Second-order bounds on the dipole moment μ_y of triplet m-quinomethane

m-Quinomethane, C₇H₆O, is the planar ring C(O)–CH–C(CH₂)–CH–CH–CH, numbered 1 to 6 in that order, with O7 on C1 and C8 on C3. The ring atoms lie on a circle in the yz plane, with z pointing from its centre to C1 and numbers increasing from +z towards +y, and outside bonds are radial (120° angles within substituents). It has C1–C2 = 1.45, C2–C3 = 1.42, C3–C4 = 1.44, C4–C5 = 1.40, C5–C6 = 1.39, C6–C1 = 1.46, C1–O7 = 1.25, C3–C8 = 1.41 and C–H = 1.09 Å. Ĥ is the Coulomb Hamiltonian of 8 π electrons (48 more are frozen) in 8 orbitals: π₁² π₂² π₃² π₄¹ π₅¹ of Hartree–Fock (ROHF) in cc-pVDZ, and the 3 virtual π combinations closest to the STO-3G space. Its rounded integrals define a finite-basis problem, not the continuum one. Energies are in Eh, with totals counted from E(ROHF) = −343.374 Eh. The spin-averaged Fock levels are π₁ −0.548 (30% on C1), π₂ −0.461 (29% on O7), π₃ −0.386 (32% on C5), π₄ −0.162 (34% on C2), π₅ −0.119 (67% on C8), π₆ 0.244 (37% on C5), π₇ 0.281 (29% on C3) and π₈ 0.448. Percentages are uncertified weights of orbitals on atoms and, below, of vectors in excitations i → a of the ROHF determinant (only the largest are listed).

ψ is the lowest of 2352 ³A′ states (in Cs), and A is the dipole moment μ_y, Σqy over all charges q, about the centre of nuclear charge (in D). Operators are projected on these states. Enclose ⟨A⟩ in ψ with a width quadratic in the error of the trial states φ: configuration interaction truncated by excitation rank. A sharp floor under the second level may be used. Bounds are rounded outwards. Widths are taken from the printed bounds; other table entries, intermediate steps and diagnostics use unrounded values.

As exceptions, shares of the width and ratios quoted in the text come from the printed numbers. The bound s on the sine of φ's angle to ψ is rounded up.

The one-electron matrix of A has the rounded eigenvalues −10.21, −4.49, −4.34, 1.51, 1.54, 1.7, 7.49, 7.62, and the frozen electrons add −0.85. Filling the unrounded ones from either end with 5 up spins and 3 down spins gives A₋ = −35.9 ≤ A ≤ A₊ = 35.9. The second ³A′ level (58% π₃ → π₄), rounded down, is β = 0.030. A verified Cholesky factorization of Ĥ − β plus a rank-one term proves that only ψ lies below it (this step needs the whole matrix, and is not timed below). Let E and a be the means in φ, r = (Ĥ − E)φ, σ = ‖r‖ and f = (A − a)φ. By Temple and Eckart, the sine of φ's angle to ψ is at most s = σ/√(σ² + (β − E)²).

For x ⊥ φ, subtracting [Ĥ, |x⟩⟨φ| − |φ⟩⟨x|] from A leaves ⟨A⟩ unchanged since ψ is an eigenstate (the hypervirial theorem). In φ, the mean becomes a′ = a − 2⟨r, x⟩ and the spread ρ = ‖f − Kx‖, where K is Ĥ − E projected off φ. Splitting ψ along and across φ then puts ⟨A⟩ between a′ ∓ 2sρ + s²(A∓ − a′ ∓ 2σ‖x‖), and solving Kx ≈ f removes the term linear in s.

CISDTQ5 has E = −0.0964 and σ = 0.006218, so s = 0.006218/√(0.006218² + 0.1264²) ≈ 0.0492. It has a = 0.041, ‖f‖ = 5.452 and ⟨r, f⟩ = 1.79×10⁻⁵. On f, K has mean 0.38679 and root mean square 0.39986, so the best multiple is x = (0.38679/0.39986²) f = 2.42 f, with ρ = 5.452×√(1 − (0.38679/0.39986)²) ≈ 1.38. With x minimizing ρ among m vectors f, Kf, …:
m | ms | ρ | ‖x‖ | a′ | 2sρ | lower | upper
0 | – | 5.45 | 0 | 0.041 | 0.536 | −0.6 | 0.7
1 | 27 | 1.38 | 13.2 | 0.041 | 0.136 | −0.19 | 0.27
2 | 52 | 0.779 | 14.4 | 0.041 | 0.0765 | −0.13 | 0.21
4 | 88 | 0.406 | 15.3 | 0.041 | 0.0399 | −0.09 | 0.17
8 | 130 | 0.102 | 16.1 | 0.041 | 0.00999 | −0.06 | 0.14
16 | 200 | 0.00504 | 16.2 | 0.041 | 0.000495 | −0.05 | 0.13
32 | 330 | 5.83×10⁻⁶ | 16.2 | 0.041 | 5.73×10⁻⁷ | −0.05 | 0.13

At m = 8 the bounds are 0.041 − 0.00999 − 0.00241×(35.94 + 0.20) and 0.041 + 0.00999 + 0.00241×(35.86 + 0.20). The two terms in ρ are then 10% of the width, against 82% at m = 0. The last x is 34% π₃ → π₅, 14% π₅ → π₇ and 11% π₂ → π₅, and its largest contributions to a′ − a are −1.8×10⁻⁵ (π₁² π₂² π₃ π₅ → π₄ π₆² π₇² π₈), −1.6×10⁻⁵ (π₁² π₂² π₃² → π₄ π₆ π₇² π₈²) and −1.3×10⁻⁵ (π₁² π₂ π₃² π₅ → π₄ π₆ π₇² π₈²).

Diagonalization gives 0.04, from which these errors are counted. Each row uses the first m within 15% of its best width, and the last column divides its width by 0.249, the distance from ROHF's 0.290 to the uncertified true 0.041 (A₋ or A₊ marks a bound no better than that):
φ | dimension | σ | s | error of a | of the last a′ | width at m = 0 | m used | lower | upper | relative width
ROHF | 1 | 0.254 | 0.994 | 0.25 | −0.99 | 72 | 0 | A₋ | A₊ | 290
CIS | 40 | 0.223 | 0.959 | 0.098 | −0.043 | 72 | 0 | A₋ | A₊ | 290
CISD | 352 | 0.0974 | 0.634 | 0.062 | −0.0036 | 44 | 1 | −18 | 18 | 140
CISDT | 1172 | 0.0594 | 0.432 | 0.0072 | −0.00021 | 24 | 2 | −8 | 8 | 64
CISDTQ | 2000 | 0.0165 | 0.130 | 0.0012 | −2.4×10⁻⁵ | 4.1 | 8 | −0.6 | 0.7 | 5.2
CISDTQ5 | 2315 | 0.00622 | 0.0492 | 3.9×10⁻⁵ | −3.5×10⁻⁶ | 1.3 | 8 | −0.06 | 0.14 | 0.80

For ROHF and CIS the commutator gains less than 15%. From CIS to CISDTQ5, s falls 19-fold, the plain width 55-fold and the corrected one 360-fold. The ROHF value, 0.2898, is first excluded by CISDTQ5, and that proves that correlation in this space lowers ⟨A⟩ by 0.15 to 0.34 D. The sign of ⟨A⟩ is left open. Of the uncertified shift, −0.249, changes of occupation (chiefly π₁ −0.050, π₂ −0.080, π₃ −0.098, π₆ +0.091 and π₇ +0.082) supply −0.046. The other −0.203 is off-diagonal, A_pq times the density matrix, with its largest terms from π₃–π₅ (2×3.01×(−0.0703) ≈ −0.42), π₅–π₇ (2×3.49×0.0486 ≈ 0.34) and π₂–π₅ (2×2.15×(−0.0284) ≈ −0.12).